Casimir bounds for a Heisenberg magnet in a field on an open chain of eight sites

Site i has spin sᵢ and spin vector Sᵢ (ħ = 1). Enclose the lowest eigenvalue E₀ of
  (a) H = S₁·S₂ + S₂·S₃ + S₃·S₄ + S₄·S₅ + S₅·S₆ + S₆·S₇ + S₇·S₈ − 2Σᵢ Sᵢᶻ, with spin 1/2 on sites 1, 2, 3, 6, 7 and 8; 5/2 on sites 4 and 5
  (b) H = S₁·S₂ + 2S₂·S₃ + S₃·S₄ + S₄·S₅ + S₅·S₆ + 2S₆·S₇ + S₇·S₈ − (3/2)Σᵢ Sᵢᶻ, with all spins 1/2

Bounds are rounded outwards (lower ones down, upper ones up). Percentages come from the rounded numbers as printed.

(a) Giving each term its own lowest eigenvalue, E₀ ≥ −125/4. Larger blocks can do better, and the addition of angular momenta solves some of them.

If the spins of two groups of sites add up to p ≥ q, the scalar product of their spin vectors is at least −q(p + 1). Two groups of sites whose spins add up to p and q have, at total spin S, a scalar product of at least [S(S+1) − p(p+1) − q(q+1)]/2. When a block's field μ equals one of its allowed values of S, S(S+1)/2 − μS is least there. Allowing single bonds to take shares of the field, write H as the sum of the left sides in
  −S₁ᶻ ≥ −1/2
  −S₃ᶻ ≥ −1/2
  −S₆ᶻ ≥ −1/2
  −S₈ᶻ ≥ −1/2
  S₁·S₂ − (S₁ + S₂)ᶻ ≥ (2 − 2·(3/4))/2 − 1 = −3/4
  S₂·S₃ − (S₂ + S₃)ᶻ ≥ −3/4
  S₃·S₄ ≥ −(1/2)·(7/2) = −7/4
  S₄·S₅ − 2(S₄ + S₅)ᶻ ≥ (6 − 2·(35/4))/2 − 4 = −39/4
  S₅·S₆ ≥ −7/4
  S₆·S₇ − (S₆ + S₇)ᶻ ≥ −3/4
  S₇·S₈ − (S₇ + S₈)ᶻ ≥ −3/4
The shared terms add up: −1 − 1 = −2 for S₁ᶻ, S₃ᶻ, S₆ᶻ, S₈ᶻ, S₂ᶻ, S₇ᶻ; −1·2 = −2 for S₄ᶻ, S₅ᶻ. So E₀ ≥ −73/4 = −18.25.

Allowing stars (a site with some of its neighbours), write H as the sum of the left sides in
  −S₁ᶻ ≥ −1/2
  −S₈ᶻ ≥ −1/2
  S₁·S₂ − (S₁ + S₂)ᶻ ≥ −3/4
  S₂·S₃ − (S₂ + S₃)ᶻ ≥ −3/4
  (2/5)S₃·S₄ ≥ −(2/5)·(1/2)·(7/2) = −7/10
  (3/5)S₅·S₆ ≥ −(3/5)·(1/2)·(7/2) = −21/20
  S₆·S₇ − (S₆ + S₇)ᶻ ≥ −3/4
  S₇·S₈ − (S₇ + S₈)ᶻ ≥ −3/4
  (1/2)[S₄·(S₃ + S₅) − (3/2)(S₃ + S₄ + S₅)ᶻ] ≥ (1/2)[(15/4 − 35/4 − 12)/2 − 9/4] = −43/8
  (1/10)[S₄·(S₃ + S₅) − (5/2)(S₃ + S₄ + S₅)ᶻ] ≥ (1/10)[(35/4 − 35/4 − 12)/2 − 25/4] = −49/40
  (2/5)[S₅·(S₄ + S₆) − (5/2)(S₄ + S₅ + S₆)ᶻ] ≥ (2/5)[(35/4 − 35/4 − 12)/2 − 25/4] = −49/10
Here −1 − 1 = −2 for S₁ᶻ, S₈ᶻ, S₂ᶻ, S₇ᶻ; −1 − (1/2)·(3/2) − (1/10)·(5/2) = −2 for S₃ᶻ; 2/5 + 1/2 + 1/10 = 1 for S₃·S₄; 3/5 + 2/5 = 1 for S₅·S₆; −1 − (2/5)·(5/2) = −2 for S₆ᶻ; 1/2 + 1/10 + 2/5 = 1 for S₄·S₅; −(1/2)·(3/2) − (1/10)·(5/2) − (2/5)·(5/2) = −2 for S₄ᶻ, S₅ᶻ. So E₀ ≥ −69/4 = −17.25.

For an upper bound, take the state with
  S₃ + S₅ (spin 3) and S₄ + S₆ (spin 3) coupled to spin 1 up, with scalar product −11 and ⟨S₃ᶻ⟩ = ⟨S₆ᶻ⟩ = 1/12, ⟨S₄ᶻ⟩ = ⟨S₅ᶻ⟩ = 5/12
  S₁ᶻ = S₂ᶻ = S₇ᶻ = S₈ᶻ = 1/2
In a group of sites at its largest spin p, Sᵢ acts as sᵢ/p times the group's spin, and an inner bond gives sᵢsⱼ. The moments follow from a rule: if spins p and q are coupled to total spin S with Sᶻ = S, the first has the mean z component [S(S+1) + p(p+1) − q(q+1)]/(2S + 2). A bond between separate factors of the state gives ⟨Sᵢᶻ⟩⟨Sⱼᶻ⟩. This gives ⟨H⟩ = (1/2)·(1/2) + (1/2)·(1/12) − 55/36 − 275/36 − 55/36 + (1/12)·(1/2) + (1/2)·(1/2) − 2·3 = −145/9 ≤ −16.1111.

Hence −17.25 ≤ E₀ ≤ −16.1111, a gap of 7.1% of the trial energy's depth below the spectrum's mean (at 0). Numerically (uncertified) E₀ ≈ −16.3087, so the lower bound has 83% of the slack.

(b) Term by term, E₀ ≥ −51/4.

Allowing single bonds to take shares of the field, write H as the sum of the left sides in
  (1/2)(−S₁ᶻ) ≥ −1/4
  (1/2)(−S₈ᶻ) ≥ −1/4
  S₁·S₂ − (S₁ + S₂)ᶻ ≥ −3/4
  (3/2)S₂·S₃ ≥ −(3/2)·(1/2)·(3/2) = −9/8
  (1/2)[S₂·S₃ − (S₂ + S₃)ᶻ] ≥ (1/2)[(2 − 2·(3/4))/2 − 1] = −3/8
  S₃·S₄ − (S₃ + S₄)ᶻ ≥ −3/4
  (1/2)S₄·S₅ ≥ −(1/2)·(1/2)·(3/2) = −3/8
  (1/2)[S₄·S₅ − (S₄ + S₅)ᶻ] ≥ −3/8
  S₅·S₆ − (S₅ + S₆)ᶻ ≥ −3/4
  (3/2)S₆·S₇ ≥ −9/8
  (1/2)[S₆·S₇ − (S₆ + S₇)ᶻ] ≥ −3/8
  S₇·S₈ − (S₇ + S₈)ᶻ ≥ −3/4
Here −1/2 − 1 = −3/2 for S₁ᶻ, S₈ᶻ, S₃ᶻ, S₅ᶻ, S₇ᶻ; −1 − 1/2 = −3/2 for S₂ᶻ, S₄ᶻ, S₆ᶻ; 3/2 + 1/2 = 2 for S₂·S₃, S₆·S₇; 1/2 + 1/2 = 1 for S₄·S₅. So E₀ ≥ −29/4 = −7.25.

Allowing stars, write H as the sum of the left sides in
  (1/2)(−S₄ᶻ) ≥ −1/4
  (1/2)(−S₅ᶻ) ≥ −1/4
  S₄·S₅ − (S₄ + S₅)ᶻ ≥ −3/4
  S₂·(S₁ + S₃) − (3/2)(S₁ + S₂ + S₃)ᶻ ≥ (15/4 − 3/4 − 2)/2 − 9/4 = −7/4
  S₃·(S₂ + S₄) ≥ −(1/2)·2 = −1
  S₆·(S₅ + S₇) ≥ −1
  S₇·(S₆ + S₈) − (3/2)(S₆ + S₇ + S₈)ᶻ ≥ −7/4
Here −1/2 − 1 = −3/2 for S₄ᶻ, S₅ᶻ; 1 + 1 = 2 for S₂·S₃, S₆·S₇; −1·(3/2) = −3/2 for S₂ᶻ, S₁ᶻ, S₃ᶻ, S₇ᶻ, S₆ᶻ, S₈ᶻ. So E₀ ≥ −27/4 = −6.75.

For an upper bound, take the state with
  the singlets S₂·S₃ = S₆·S₇ = −3/4
  S₁ᶻ = S₄ᶻ = S₅ᶻ = S₈ᶻ = 1/2
This gives ⟨H⟩ = 2·(−3/4) + (1/2)·(1/2) + 2·(−3/4) − (3/2)·2 = −23/4 = −5.75.

Hence −6.75 ≤ E₀ ≤ −5.75, a gap of 17% of the trial energy's depth below the spectrum's mean (at 0). Numerically E₀ ≈ −6.0294, so the lower bound has 72% of the slack.